Moment hierarchy for the spin-1/2 anisotropic XY model in a field on the maple-leaf lattice with the diameters of its hexagons, J = (1, 1, 1, 1), η = −0.5, h = 2

Spins 1/2 with Pauli matrices X, Y, Z sit on the infinite maple-leaf lattice with the diameters of its hexagons. Its 2D cell has six sites (A1 to A6), and A4(1,1) is A4 shifted by (1,1) cells. Each cell's 18 bonds form four symmetry classes:
class 1, J₁ = 1: A1–A3, A1–A6, A2–A4, A2–A5, A3–A6, A4–A5 (making triangles)
class 2, J₂ = 1: A1–A2, A3–A4(1,1), A5–A6(0,−1) (making dimers)
class 3, J₃ = 1: A1–A4(1,1), A1–A5, A2–A3(−1,−1), A2–A6, A3–A5(0,1), A4–A6(0,−1) (making hexagons)
class 4, J₄ = 1: A1–A2(1,0), A3–A4(1,2), A5–A6(1,0) (diameters, making dimers)
H = Σ J (XᵢXⱼ + η YᵢYⱼ) − h Σ Zᵢ counts each bond once, with η = −0.5 and h = 2. Bound the ground-state energy per site, e.

Bounds and proved ranges are rounded outwards (lower ends down, upper ends up), and the levels in the term-by-term sum down. Gaps and percentages come from the printed numbers.

Let x₁, x₂, x₃, x₄ be the means of ⟨XX⟩ over each class, y₁, y₂, y₃, y₄ those of ⟨YY⟩ over each class and m that of ⟨Z⟩ over the sites. Then e = x₁ + 0.5 x₂ + x₃ + 0.5 x₄ − 0.5 y₁ − 0.25 y₂ − 0.5 y₃ − 0.25 y₄ − 2m. Let each bond take the field (1/3)|J| from each end. One bond splits into blocks with ZZ = −1 and 1, with levels −0.5, 0.5, ±√(97/36). Term by term, e ≥ −3 × 1.6415 = −4.9245.

Any state bounds e from above. These repeat a unit along the given cell vectors, perhaps with commuting or disjoint gates on top, so that interval arithmetic can evaluate them on the infinite lattice.
optimized unit | repeated by | e ≤
twelve unentangled spins | (1,2) (1,0) | −2.3008
twelve spins with 36 commuting gates exp(−iθSᶻSᶻ), one a bond, in local axes | (1,2) (1,0) | −2.5702
one 16-site and one 8-site cluster | (2,0) (1,2) | −2.4728
one 16-site and one 2-site cluster joined by four 4-site gates | (1,2) (1,−1) | −2.5732

The matrix ⟨P†Q⟩ over any list of operators is positive semidefinite in every state. A ground state averaged over symmetries keeps its energy, so entries can be equated under translations and 6 point operations, and many vanish or coincide by spin symmetries and time reversal. Optimizing over the remaining entries, or moments, is a semidefinite program, whose dual certificate is verified in interval arithmetic. The list is centred on A1, with 1 included, and reach is the sum of an operator's sites' distances from the centre, in bonds. For example, with A1, A3, A2, A5 as sites 0 to 3, the matrix's real part includes
P \ Q | X₀ | X₁ | X₂ | iZ₀Y₂ | iZ₀Y₃
X₀ | 1 | x₁ | x₂ | y₂ | y₃
X₁ | x₁ | 1 | ⟨X₁X₂⟩ | 0 | 0
X₂ | x₂ | ⟨X₁X₂⟩ | 1 | −⟨Z₀Z₂⟩ | 0
iZ₀Y₂ | y₂ | 0 | −⟨Z₀Z₂⟩ | 1 | y₁
iZ₀Y₃ | y₃ | 0 | 0 | y₁ | 1

rung | operators added (how many) | moments | e ≥ | relative gap to −2.5732 | seconds
1 | X, Y, Z to reach 1 (21); H's own bond strings to reach 1 (12) | 89 | −2.8371 | 10% | <0.1
2 | X, Y, Z to reach 2 (66); H's own bond strings to reach 2 (20) | 397 | −2.8107 | 9.2% | 0.1
3 | other Pauli strings on bonds to reach 2 (70) | 1024 | −2.7027 | 5.0% | 0.6
4 | X, Y, Z to reach 5 (399) | 4385 | −2.6818 | 4.2% | 31

Starting from rung 3's −2.7027, each group of operators is either dropped or extended by one shell, and the extensions' gains were used to choose rung 4:
operators | e ≥ if dropped | next reach (how many) | moments | e ≥ if extended
X, Y, Z | −2.8580 | 3 (141) | 1880 | −2.6879
H's own bond strings | −2.7044 | 3 (64) | 1919 | −2.7023
other Pauli strings on bonds | −2.8107 | not run | – | –
Dropping X, Y, Z costs most, 0.1553 or 120% of that rung's gap. Of the extensions that were run, that of X, Y, Z gains most, 0.0148 or 11% of that rung's gap.

Rung 4 raises the −4.9245 found by hand to −2.6818, with a separate certificate that isn't printed. So −2.6818 ≤ e ≤ −2.5732, which is 0.2724 to 0.3810 below the unentangled state's −2.3008. Minimizing and maximizing a mean under rung 3 and e ≤ −2.5732 bounds it too.
symmetry-averaged mean | rung 4, uncertified | best trial state | proved range
x₁ | −0.216 | −0.190 | −0.332 to 0.040
x₂ | −0.116 | −0.080 | −0.475 to 0.281
x₃ | −0.375 | −0.329 | not run
x₄ | −0.410 | −0.331 | not run
y₁ | 0.256 | 0.218 | not run
y₂ | 0.248 | 0.207 | not run
y₃ | 0.264 | 0.228 | not run
y₄ | 0.247 | 0.190 | not run
m | 0.722 | 0.763 | 0.425 to 0.904
XX on A1–A4 (2 steps) | 0.157 | not run | −0.186 to 0.551
XX on A1–A3(0,−1) (2 steps) | 0.282 | not run | −0.090 to 0.686
XX on A1–A1(0,1) (3 steps) | −0.139 | not run | −0.662 to 0.330
XX on A1–A2(0,1) (3 steps) | −0.053 | not run | not run
XX on A1–A6(0,1) (4 steps) | 0.081 | not run | not run

At other values of h, rung 3 and a state with commuting gates, its repeating unit and angles chosen afresh for each row, give these bounds, beside some of the rung's uncertified means:
h | e ≥ | e ≤ | relative gap | m | XX on A1–A4
0.5 | −2.0017 | −1.8004 | 11% | 0.20 | 0.31
1 | −2.1500 | −1.9549 | 10% | 0.39 | 0.30
1.5 | −2.3870 | −2.2088 | 8.1% | 0.56 | 0.26
2.5 | −3.0789 | −2.9987 | 2.7% | 0.80 | 0.13
3 | −3.4931 | −3.4414 | 1.5% | 0.85 | 0.09
4 | −4.3818 | −4.3566 | 0.58% | 0.91 | 0.05